C₂¹¹⁺ at a bond length of 1, lowest σu state: bounding the mean inverse distance from a nucleus from both sides by a moment bootstrap

An electron moves around two fixed nuclei on the z axis: A, of charge 6, at z = −0.5, and B, of charge 6, at z = 0.5. Its distances are a from A and b from B. E is the lowest level with angular momentum 0 about the z axis that is odd in z. In atomic units, without the constant Coulomb energy between A and B,
  H = −∇²/2 + V, with V = −6/a − 6/b.
Take it as known from a trial state that E ≤ −23.6631. The trial state's other means are not bounds, however. The task is to bound the mean inverse distance from a nucleus in the exact state, without a basis set.

The configurations are |a − b| ≤ 1 ≤ a + b. Let c = (a² + b² − 1)/(2ab), the cosine of the angle between the directions to A and B. Also z = (a² − b²)/2. The lowest state is unique and has no nodes beyond those that its symmetry forces, so it is χ times a function of a and b that is symmetric in a and b, where χ = z. As ∇²χ = 0, ∇²(χf) = χΔf, where Δf = ∇²f + 2∇χ·∇f/χ. Then
  |∇a|² = 1, |∇b|² = 1, ∇a·∇b = c, Δa = 1/(az) + 4/a, Δb = 4/b − 1/(bz).
The quantity to bound is the mean of O = 1/(2a) + 1/(2b). In the trial state, which comes from a large variational calculation, this mean is about 3.60 (computed).

Let ψ be the lowest state, ⟨X⟩ the mean of X with weight |ψ|², and g = ∇ ln(ψ/χ). For any function f, ⟨f(H − E)⟩ = 0, which after integrating by parts reads
  ⟨f|g|²/2 + f(V − E) − Δf/4⟩ = 0.
For any vector field Y, integrating by parts gives
  ⟨Y·g + div Y/2⟩ = 0,
where div includes the weight |χ|², so that div(h∇v) = ∇h·∇v + hΔv. Here Y and ∇f must stay bounded near the charges, have no jumps, and grow at most like a power, so that no boundary term is left. The bootstrap keeps a few of these identities, forgets that they come from a wave function, and allows any probability distribution of the configuration and of g that satisfies them. The bound is the most extreme mean of any allowed distribution. An identity that this distribution already satisfies can't improve it alone. One that it violates may not either, if other distributions tie with it. To prove a bound, add the identities with multipliers, so that f and Y become sums. Completing the square in g gives
  ⟨f(V − E) − Δf/4 + div Y/2 − |Y|²/(2f)⟩ ≤ 0, provided that f ≥ 0.
As f ≥ 0, this stays true with E raised to −23.6631. Call the function in these brackets U. Then if O + U ≥ C everywhere, ⟨O⟩ ≥ C, and if O − U ≤ C everywhere, ⟨O⟩ ≤ C. “Proved” means that this was verified rigorously for all configurations by Bernstein subdivision. Proved bounds are rounded outwards. Limits are for ε → 0⁺, and a vanishing probability can still add to a mean that is large there. The distributions are rounded, so they meet even the kept identities only to within about 3% of their terms.

Each round scans a list of 16 simple identities for single additions, taking each f with its matching Y. It also looks for groups, by adding all the identities up to some degree and, if they gain, dropping the least useful in turn. It sets aside additions that gain too little, are numerically doubtful, or would bring more than 6 new identities or 14 in all. Of the rest it keeps the one with the largest estimate of ln(old gap/new gap)/(n + 1), even if another has a better bound. Here n is the number of identities added, and the gap is to the trial state's mean of O. Any other additions shown are picked afterwards, and only if their bounds are worse and don't nearly tie. The tests on the distributions also come afterwards, and play no part in the choice.

First the lower bound. Start with (1) and (2):
  (1) f = 1: ⟨|g|²⟩/2 − 6⟨1/a⟩ − 6⟨1/b⟩ − E = 0.
  (2) Y = ∇a + ∇b: ⟨∇a·g⟩ + ⟨∇b·g⟩ + ⟨1/(az)⟩/2 − ⟨1/(bz)⟩/2 + 2⟨1/a⟩ + 2⟨1/b⟩ = 0.
With f = 0.1 and Y = 0.1∇a + 0.1∇b, ⟨O⟩ ≥ 2.16 is proved.
The allowed distribution with the smallest ⟨O⟩ is about this one (computed), which no wave function has:
  probability 1 at a = 1/ε + 1, b = 1/ε (far away, on the axis, on the side of B), with g = −∇a − ∇b
  probability 4.3ε at a = 1 + ε, b = ε (at B), with g = −∇a − ∇b

Round 1. Some of the candidate identities, tested on this distribution with E = −23.6631:
  (3) f = ab: ⟨ab|g|²⟩/2 + ⟨a/(bz)⟩/4 − ⟨b/(az)⟩/4 − ⟨a/b⟩ − ⟨b/a⟩ − 6⟨a⟩ − 6⟨b⟩ − ⟨c⟩/2 − E⟨ab⟩ = 0.
    Here the left side tends to +∞.
  (4) Y = ab∇a + ab∇b: ⟨ab∇a·g⟩ + ⟨ab∇b·g⟩ − ⟨a/z⟩/2 + ⟨b/z⟩/2 + ⟨a(5 + c)⟩/2 + ⟨b(5 + c)⟩/2 = 0.
    Here the left side tends to −∞.
  (5) f = a + b: ⟨(a + b)|g|²⟩/2 − ⟨1/(az)⟩/4 + ⟨1/(bz)⟩/4 − ⟨1/a⟩ − ⟨1/b⟩ − 12 − 6⟨a/b⟩ − 6⟨b/a⟩ − E⟨a + b⟩ = 0.
    Here the left side tends to +∞.
  (6) Y = a∇b + b∇a: ⟨b∇a·g⟩ + ⟨a∇b·g⟩ − ⟨a/(bz)⟩/2 + ⟨b/(az)⟩/2 + 2⟨a/b⟩ + 2⟨b/a⟩ + ⟨c⟩ = 0.
    Here the left side tends to −∞.
Adding identities to those kept so far would give (computed):
  (3) and (4): ⟨O⟩ ≥ 2.81
  (5) and (6): ⟨O⟩ ≥ 3.07
Keep (5) and (6). Leaving one of them out would give, for example (computed):
  (5) alone: ⟨O⟩ ≥ 2.58
With f = 0.14 + 0.14a + 0.14b and Y = (0.6 + 0.7b)∇a + (0.6 + 0.7a)∇b, ⟨O⟩ ≥ 3.05 is proved.
The allowed distribution with the smallest ⟨O⟩ is about this one (computed), which no wave function has:
  probability 0.6 at a = 1.233, b = 0.233 (on the axis, on the side of B), with g = −2.21∇a − 4.24∇b
  probability 0.4 at a = 0.845, b = 0.155 (between A and B, on the side of B), with g = −2.53∇a − 4.26∇b

Round 2. Some of the candidate identities, tested on this distribution with E = −23.6631:
  (7) f = a² + b²: ⟨(a² + b²)|g|²⟩/2 − 5 − 6⟨a²/b⟩ − 6⟨a⟩ − 6⟨b²/a⟩ − 6⟨b⟩ − E⟨a² + b²⟩ = 0.
    Here the left side is 20.1 − 5.0 − 34.5 − 6.5 − 0.2 − 1.2 + 29.3 ≈ 2.0.
  (8) Y = a²∇b + b²∇a: ⟨b²∇a·g⟩ + ⟨a²∇b·g⟩ − ⟨a²/(bz)⟩/2 + ⟨b²/(az)⟩/2 + 2⟨a²/b⟩ + 2⟨b²/a⟩ + ⟨ac⟩ + ⟨bc⟩ = 0.
    Here the left side is −0.2 − 6.4 − 5.3 + 0.03 + 11.5 + 0.08 + 0.4 + 0.08 ≈ 0.2.
  (9) Y = a²∇a + b²∇b: ⟨a²∇a·g⟩ + ⟨b²∇b·g⟩ + ⟨a/z⟩/2 − ⟨b/z⟩/2 + 3⟨a⟩ + 3⟨b⟩ = 0.
    Here the left side is −5.39 − 0.23 + 0.99 − 0.19 + 3.23 + 0.61 ≈ −0.98.
  (10) f = a²b + ab²: ⟨(a²b + ab²)|g|²⟩/2 + ⟨a²/(bz)⟩/4 + ⟨a/z⟩/2 − ⟨b²/(az)⟩/4 − ⟨b/z⟩/2 − ⟨a²/b⟩ − 5⟨a⟩/2 − ⟨b²/a⟩ − 5⟨b⟩/2 − 6⟨a²⟩ − 12⟨ab⟩ − ⟨ac⟩ − 6⟨b²⟩ − ⟨bc⟩ − E⟨a²b + ab²⟩ = 0.
    Here the left side is 5.33 + 2.67 + 0.99 − 0.02 − 0.19 − 5.76 − 2.69 − 0.04 − 0.50 − 7.19 − 2.70 − 0.40 − 0.25 − 0.08 + 7.22 ≈ −3.61.
  (11) Y = a²b∇b + ab²∇a: ⟨ab²∇a·g⟩ + ⟨a²b∇b·g⟩ − ⟨a²/z⟩/2 + ⟨b²/z⟩/2 + 5⟨a²⟩/2 + 5⟨b²⟩/2 + 2⟨abc⟩ = 0.
    Here the left side is −0.25 − 1.45 − 1.04 + 0.04 + 2.99 + 0.11 + 0.24 ≈ 0.64.
  (12) Y = a²b∇a + ab²∇b: ⟨a²b∇a·g⟩ + ⟨ab²∇b·g⟩ + 6⟨ab⟩ + ⟨a²c⟩/2 + ⟨b²c⟩/2 = 0.
    Here the left side is −1.29 − 0.27 + 1.35 + 0.31 + 0.01 ≈ 0.11.
  (13) Y = a∇a + b∇b: ⟨a∇a·g⟩ + ⟨b∇b·g⟩ + 5 = 0.
    Here the left side is −4.19 − 1.01 + 5.00 ≈ −0.20.
  (3) as above.
    Here the left side is 3.66 + 2.66 − 0.09 − 5.36 − 0.19 − 6.47 − 1.21 − 0.10 + 5.32 ≈ −1.78.
  (4) as above.
    Here the left side is −1.02 − 1.20 − 0.99 + 0.19 + 2.90 + 0.54 ≈ 0.42.
Adding identities to those kept so far would give (computed):
  (7), (8) and (9): ⟨O⟩ ≥ 3.37
  (10), (11) and (12): ⟨O⟩ ≥ 3.35
  (13): ⟨O⟩ ≥ 3.15
  (3) and (4): no gain (meaning under about 1% of what is left to gain)
Keep (7), (8) and (9). Leaving one of them out would give, for example (computed):
  (7) and (8) alone: ⟨O⟩ ≥ 3.35
  (7) and (9) alone: ⟨O⟩ ≥ 3.26
With f = 0.288 + 0.1a + 0.1b + 0.19a² + 0.19b² and Y = (1.32 + 0.5b + 0.1a² + 1.2b²)∇a + (1.32 + 0.5a + 1.2a² + 0.1b²)∇b, ⟨O⟩ ≥ 3.36 is proved.
The allowed distribution with the smallest ⟨O⟩ is left out, because once rounded it would make an addition that gains look useless.

Round 3. Adding identities to those kept so far would give (computed):
  (4): ⟨O⟩ ≥ 3.403
  (13): ⟨O⟩ ≥ 3.426
Keep (13). With f = −0.0784 + 0.384a + 0.384b + 0.102a² + 0.102b² and Y = (−0.06 + 1.8a + 0.9b − 0.6a² + 1.3b²)∇a + (−0.06 + 0.9a + 1.8b + 1.3a² − 0.6b²)∇b, ⟨O⟩ ≥ 3.419 is proved.
The allowed distribution with the smallest ⟨O⟩ is about this one (computed), which no wave function has:
  probability 0.35 at a = 0.995, b = 0.176 (on the side of B), with g = −2.81∇a − 5.09∇b
  probability 0.31 at a = 1.196, b = 0.32 (on the side of B), with g = −2.51∇a − 5.14∇b
  probability 0.17 at a = 1.021, b = 0.196 (on the side of B), with g = −2.76∇a − 5.1∇b
  probability 0.17 at a = 0.81, b = 0.19 (between A and B, on the side of B), with g = −3.25∇a − 4.9∇b
  probability 1.1ε at a = 1 + ε, b = ε (at B), with g = −2.8∇a − 5.25∇b

Round 4. Some of the candidate identities, tested on this distribution with E = −23.6631:
  (14) f = a³ + b³: ⟨(a³ + b³)|g|²⟩/2 − 3⟨a/z⟩/4 + 3⟨b/z⟩/4 − 9⟨a⟩/2 − 9⟨b⟩/2 − 6⟨a³/b⟩ − 6⟨a²⟩ − 6⟨b³/a⟩ − 6⟨b²⟩ − E⟨a³ + b³⟩ = 0.
    Here the left side is 23.6 − 1.6 + 0.3 − 4.6 − 1.0 − 36.7 − 6.5 − 0.08 − 0.3 + 27.5 ≈ 0.6.
  (15) Y = a³∇b + b³∇a: ⟨b³∇a·g⟩ + ⟨a³∇b·g⟩ − ⟨a³/(bz)⟩/2 + ⟨b³/(az)⟩/2 + 2⟨a³/b⟩ + 2⟨b³/a⟩ + 3⟨a²c⟩/2 + 3⟨b²c⟩/2 = 0.
    Here the left side is −0.07 − 6.6 − 6.1 + 0.01 + 12.2 + 0.03 + 0.4 + 0.03 ≈ −0.1.
  (16) Y = a³∇a + b³∇b: ⟨a³∇a·g⟩ + ⟨b³∇b·g⟩ + ⟨a²/z⟩/2 − ⟨b²/z⟩/2 + 7⟨a²⟩/2 + 7⟨b²⟩/2 = 0.
    Here the left side is −4.84 − 0.09 + 1.05 − 0.05 + 3.78 + 0.19 ≈ 0.04.
  (3) as above.
    Here the left side is 4.80 + 3.04 − 0.11 − 5.85 − 0.22 − 6.18 − 1.36 − 0.05 + 5.68 ≈ −0.25.
  (4) as above.
    Here the left side is −1.00 − 1.38 − 1.04 + 0.22 + 2.66 + 0.59 ≈ 0.05.
  (10) as above.
    Here the left side is 6.68 + 3.02 + 1.04 − 0.02 − 0.22 − 5.95 − 2.58 − 0.05 − 0.57 − 6.47 − 2.88 − 0.18 − 0.33 − 0.05 + 7.55 ≈ −1.01.
  (11) as above.
    Here the left side is −0.28 − 1.53 − 1.05 + 0.05 + 2.70 + 0.14 + 0.13 ≈ 0.16.
  (12) as above.
    Here the left side is −1.15 − 0.36 + 1.44 + 0.13 + 0.009 ≈ 0.07.
Adding identities to those kept so far would give (computed):
  (14), (15) and (16): ⟨O⟩ ≥ 3.497
  (3) and (4): ⟨O⟩ ≥ 3.445
  (10), (11) and (12): ⟨O⟩ ≥ 3.468
  (4): ⟨O⟩ ≥ 3.445
Keep (14), (15) and (16). Leaving one of them out would give, for example (computed):
  (14) and (15) alone: ⟨O⟩ ≥ 3.437
  (14) and (16) alone: ⟨O⟩ ≥ 3.480
With f = −0.2355 + 0.783a + 0.783b − 0.39a² − 0.39b² + 0.11a³ + 0.11b³ and Y = (−0.6 + 4a + 1.1b − 3.85a² + 2b² + 1.2a³ − b³)∇a + (−0.6 + 1.1a + 4b + 2a² − 3.85b² − a³ + 1.2b³)∇b, ⟨O⟩ ≥ 3.493 is proved.

Now the upper bound. Start with (1) and (2).
With f = 0.083 and Y = ∇a + ∇b, ⟨O⟩ ≤ 22.2 is proved.

Round 1. Adding identities to those kept so far would give (computed):
  (3) and (4): ⟨O⟩ ≤ 17.8
  (5) and (6): ⟨O⟩ ≤ 4.9
Keep (5) and (6). Leaving one of them out would give, for example (computed):
  (5) alone: ⟨O⟩ ≤ 17.7
With f = −0.035 + 0.3a + 0.3b and Y = (0.6 + 1.8b)∇a + (0.6 + 1.8a)∇b, ⟨O⟩ ≤ 4.89 is proved.
The allowed distribution with the largest ⟨O⟩ is about this one (computed), which no wave function has:
  probability 0.58 at a = 1.163, b = 0.163 (on the axis, on the side of B), with g = −2.46∇a − 7.42∇b
  probability 0.42 at a = 0.92, b = 0.08 (between A and B, on the side of B), with g = −2.81∇a − 8.51∇b

Round 2. Some of the candidate identities, tested on this distribution with E = −23.6631:
  (13) as above.
    Here the left side is −4.46 − 1.13 + 5.00 ≈ −0.59.
  (3) as above.
    Here the left side is 5.87 + 4.44 − 0.05 − 8.97 − 0.12 − 6.37 − 0.77 − 0.08 + 3.33 ≈ −2.72.
  (4) as above.
    Here the left side is −0.91 − 1.26 − 0.97 + 0.11 + 2.80 + 0.35 ≈ 0.12.
Adding identities to those kept so far would give (computed):
  (13): ⟨O⟩ ≤ 4.42
  (3) and (4): no gain
Keep (13). With f = 0.379 + 0.04a + 0.04b and Y = (2.1 − 1.2a + b)∇a + (2.1 + a − 1.2b)∇b, ⟨O⟩ ≤ 4.45 is proved.
The allowed distribution with the largest ⟨O⟩ is about this one (computed), which no wave function has:
  probability 0.76 at a = 1.091, b = 0.198 (on the side of B), with g = −2.3∇a − 6.86∇b
  probability 0.24 at a = 0.94, b = 0.06 (between A and B, on the side of B), with g = −2.46∇a − 7.08∇b
  probability 0.0035ε at a = 1/ε + 1, b = 1/ε (far away, on the axis, on the side of B), with g = 2.5∇a + 2.5∇b

Round 3. Some of the candidate identities, tested on this distribution with E = −23.6631:
  (14) as above.
    Here the left side tends to +∞.
  (15) as above.
    Here the left side tends to +∞.
  (16) as above.
    Here the left side tends to +∞.
  (3) as above.
    Here the left side tends to +∞.
  (4) as above.
    Here the left side tends to +∞.
  (10) as above.
    Here the left side tends to +∞.
  (11) as above.
    Here the left side tends to +∞.
  (12) as above.
    Here the left side tends to +∞.
  (7) as above.
    Here the left side tends to +∞.
  (8) as above.
    Here the left side tends to +∞.
  (9) as above.
    Here the left side tends to +∞.
Adding identities to those kept so far would give (computed):
  (14), (15) and (16): ⟨O⟩ ≤ 3.95
  (3) and (4): ⟨O⟩ ≤ 4.39
  (10), (11) and (12): ⟨O⟩ ≤ 4.18
  (7), (8) and (9): ⟨O⟩ ≤ 3.89
Keep (7), (8) and (9). Leaving one of them out would give, for example (computed):
  (7) and (8) alone: ⟨O⟩ ≤ 4.32
  (7) and (9) alone: ⟨O⟩ ≤ 3.90
With f = 0.8448 − 0.68a − 0.68b + 0.28a² + 0.28b² and Y = (3.53 − 4.5a − 0.8b + 1.8a² + 0.1b²)∇a + (3.53 − 0.8a − 4.5b + 0.1a² + 1.8b²)∇b, ⟨O⟩ ≤ 3.9 is proved.
The allowed distribution with the largest ⟨O⟩ is about this one (computed), which no wave function has:
  probability 0.5 at a = 0.97, b = 0.32 (on the side of B), with g = −2.36∇a − 6.13∇b
  probability 0.31 at a = 1.172, b = 0.172 (on the axis, on the side of B), with g = −1.8∇a − 6.21∇b
  probability 0.19 at a = 0.945, b = 0.055 (between A and B, on the side of B), with g = −2.02∇a − 6.31∇b
  probability 0.0097ε² at a = 1/ε + 1, b = 1/ε (far away, on the axis, on the side of B), with g = −3.39∇a − 3.39∇b

Round 4. Some of the candidate identities, tested on this distribution with E = −23.6631:
  (14) as above.
    Here the left side tends to +∞.
  (16) as above.
    Here the left side tends to −∞.
  (15) as above.
    Here the left side tends to −∞.
  (3) as above.
    Here the left side is 5.82 + 3.52 − 0.12 − 6.89 − 0.22 − 6.17 − 1.34 − 0.08 + 5.61 ≈ 0.13.
  (4) as above.
    Here the left side is −0.96 − 1.59 − 1.05 + 0.24 + 2.68 + 0.59 ≈ −0.09.
Adding identities to those kept so far would give (computed):
  (3) and (4): ⟨O⟩ ≤ 3.849
  (14), (15) and (16): ⟨O⟩ ≤ 3.753
Keep (14), (15) and (16). Leaving one of them out would give, for example (computed):
  (14) and (16) alone: ⟨O⟩ ≤ 3.759
  (14) and (15) alone: ⟨O⟩ ≤ 3.774
With f = 1.1396 − 0.98a − 0.98b + 0.44a² + 0.44b² + 0.05a³ + 0.05b³ and Y = (4.71 − 6.7a − 2.6b + 4.3a² + 1.3b² − 0.8a³ + 0.5b³)∇a + (4.71 − 2.6a − 6.7b + 1.3a² + 4.3b² + 0.5a³ − 0.8b³)∇b, ⟨O⟩ ≤ 3.761 is proved.

Together, 3.493 ≤ ⟨O⟩ ≤ 3.761.